Local energies of the spin-(½, 1) XYZ chain with rhombic anisotropy

Each cell n ∈ ℤ has spins aₙ and bₙ of lengths ½ and 1 (ħ = 1), and

H = Σₙ [−aˣₙbˣₙ − bˣₙaˣₙ₊₁ − 0.75 (aʸₙbʸₙ + bʸₙaʸₙ₊₁) − 0.4 (aᶻₙbᶻₙ + bᶻₙaᶻₙ₊₁) − 0.25 [(bˣₙ)² − (bʸₙ)²]].

Bound the ground-state energy per cell, e, by Barta's inequality with Jastrow functions.

Bounds are rounded outwards (lower ones down, upper ones and ⟨H⟩ up). Gaps come from the printed bounds.

No off-diagonal element in the z basis is positive. The ground state is then nonnegative, so for any ψ > 0, e is an average of the local energy Hψ/ψ per cell over configurations, and at least its minimum. For spins of length s and z component m, put ψ = φ Π √binomial(2s, s + m). A step from m to m ± 1 then contributes s ∓ m in place of a square root. A pattern lists the sites in the order a₁, b₁, a₂, … and repeats. In patterns, +, 0 and − are m = 1, 0 and −1.

For φ = 1 the local energy is −0.9 on ↑+, −1 on ↑0, −1.6 on ↑−, −0.95 on ↑+↑0, −1.25 on ↑+↑− and −1.3 on ↑0↑−, and a search of all patterns finds nothing lower than −1.6.

For φ = Πₙ u^((bᶻₙ)²), lowering aᶻₙ and lowering bᶻₙ multiplies φ by u^(−2bᶻₙ + 1); lowering aᶻₙ and raising bᶻₙ, by u^(2bᶻₙ + 1); lowering bᶻₙ and lowering aᶻₙ₊₁, by u^(−2bᶻₙ + 1); lowering bᶻₙ and raising aᶻₙ₊₁, by u^(−2bᶻₙ + 1); lowering bᶻₙ twice, by 1 (with the values before the move).

pattern | local energy | at u = 5/4
↑+ | −0.65 − 0.25u⁻¹ | −0.8500
↑0 | −u | −1.2500
↑− | 0.15 − 1.75u⁻¹ | −1.2500
↑+↑0 | −0.325 − 0.125u⁻¹ − 0.5u | −1.0500
↑0↑− | 0.075 − 0.875u⁻¹ − 0.5u | −1.2500

Each piece of the local energy depends on at most two consecutive spins, so a configuration is a path through overlapping words, and the lowest is a cycle. The table shows a few, including the lowest from a search of them all, the pattern ↑0, so e ≥ −1.25.

A matrix-product state of bond dimension 16 gives e ≤ −1.142463. Each row below optimizes one factor for every product of z components of its type and of even degree. Distances count places in the order above. The factors printed above were simplified, so a row of the same type can do better. A gap is the distance to −1.142463 as a fraction of |e| ≈ 1.142463.

products | factors | e ≥ | gap | some lowest patterns | ⟨H⟩ in ψ | time
one site | 1 | −1.25 | 9.4% | ↓+, ↓0 | −1.128 | 0.01 s
pairs, distance ≤ 1 | 3 | −1.188 | 4.0% | ↑+↓−, ↑0↓0, ↑−↓+ | −1.1398 | 0.01 s
pairs, distance ≤ 2 | 5 | −1.163 | 1.8% | ↑0↓0, ↓+↓0, ↑0↑−↑− | −1.14171 | 0.02 s
pairs, distance ≤ 3 | 7 | −1.156 | 1.2% | ↑0↓0, ↑+↑0↓−↓0, ↑0↑0↓0↓0 | −1.14212 | 0.04 s
pairs, distance ≤ 4 | 9 | −1.154 | 1.0% | ↓+, ↑0↓0↑−, ↑+↑0↓−↓0 | −1.14231 | 0.3 s
degree ≤ 4, distance ≤ 2 | 9 | −1.158 | 1.4% | ↑+↓−, ↑0↓0, ↑−↓+ | −1.14214 | 0.03 s
degree ≤ 4, distance ≤ 3 | 19 | −1.1486 | 0.54% | ↑+↓−↓+, ↑+↑+↓−↓−, ↑+↑−↓−↓+ | −1.14243 | 0.1 s

So local energies and that state give −1.1486 ≤ e ≤ −1.142463. The lower bound comes from the optimized factors of the row “degree ≤ 4, distance ≤ 3”, by a separate certificate that is not printed. For comparison, locally translation-invariant density matrices on six spins give e ≥ −1.142535 (0.3 s), a gap of 0.000072, which is 85 times narrower than the 0.006137 of local energies. Altogether, with those density matrices, −1.142535 ≤ e ≤ −1.142463.